An image state above a dielectric film

A film of thickness d = 2 and permittivity 2 lies on a metal, so v = (1/12)/z + (2/9)Σ (−1/3)ⁿ⁻¹/(z + 2n) over n ≥ 1. In atomic units H = −½ d²/dz² + V on the continuum z > 0, with a hard wall at 0 and V = −v. Enclose E, the second level.

Bounds are rounded outwards (lower ones down, upper ones up), and coefficients so as to raise the parabola. Gaps and percentages come from the printed numbers.

Near 0, v ≈ (1/12)/z + 0.09589, and far out v ≈ 0.25/z − 0.25/z². Since V ≥ −0.25/z, the Coulomb level with one node, n = 2, gives E ≥ −0.25²/(2·2²) = −1/128. V is concave in z², so it lies below the parabola −0.00703 + 0.0000008559z² that touches at z = 52. Its frequency is ω = √0.0000017118, so E ≤ −0.00703 + 3.5ω ≤ −0.00245.

Some values, each from the unrounded v:
z | z·v | V | parabola
0.9 | 0.141 | −0.157 | −0.00703
3 | 0.191 | −0.0638 | −0.00702
7 | 0.219 | −0.0313 | −0.00699
10 | 0.228 | −0.0228 | −0.00694
20 | 0.238 | −0.0119 | −0.00669
30 | 0.242 | −0.00806 | −0.00626
40 | 0.244 | −0.00610 | −0.00566
70 | 0.246 | −0.00352 | −0.00284
100 | 0.248 | −0.00248 | 0.00153

Temple's E ≥ ⟨H⟩ − variance/(ρ − ⟨H⟩) needs a floor ρ under all but two levels. Counting nodes in a staircase below V gives ρ = −0.00303.

Lehmann's and Ritz's bounds from z (1 + (α − 1/12)z)exp(−αz), with a geometric sequence of α chosen afresh in each row. The moments (uncertified) are Ritz's, and the variance is that of the mixture with the highest Temple bound. Gaps are relative to the binding at the best upper bound.
functions | first α | ratio | ⟨z⟩ | ⟨v⟩ | variance | lower | upper | gap/binding | seconds, given the α
2 | 0.089 | 2 | 29.6 | 0.0112 | 1.3e-6 | −0.00658 | −0.00614 | 0.071 | 0.03
3 | 0.076 | 2 | 30.0 | 0.0112 | 1.5e-7 | −0.006204 | −0.006155 | 0.0080 | 0.02
4 | 0.08 | 2 | 30.2 | 0.0112 | 2.6e-8 | −0.0061609 | −0.0061542 | 0.0011 | 0.02
6 | 0.1 | 1.5 | 29.5 | 0.0114 | 8.9e-10 | −0.00615872 | −0.00615853 | 3.1e-5 | 0.03
9 | 0.1 | 1.3 | 29.5 | 0.0114 | 2.8e-10 | −0.006158634 | −0.006158612 | 3.6e-6 | 0.04
13 | 0.08 | 1.3 | 29.5 | 0.0114 | 2.7e-13 | −0.006158621871 | −0.006158621857 | 2.3e-9 | 0.05

So −0.006158621871 ≤ E ≤ −0.006158621857. Half of the variance comes from z < 1.7 with two functions, and from z < 77 with 13. Relative to the binding energy, the earlier lower bound falls short of the best upper one by 27% (Coulomb). The state is bound by about 168 meV, 1.6 nm above the wall on average.

Some low levels:
level | parabola | lower | upper
1 | −0.0115 | −0.0200570 | −0.0200569
2 | −0.00245 | −0.0061587 | −0.0061586
3 | −0.001015 | −0.0029521 | −0.0029520
4 | −0.00055 | −0.0017269 | −0.0017268
The first two levels' upper bounds give binding energies in the ratio 3.3, against 4 for 1/z.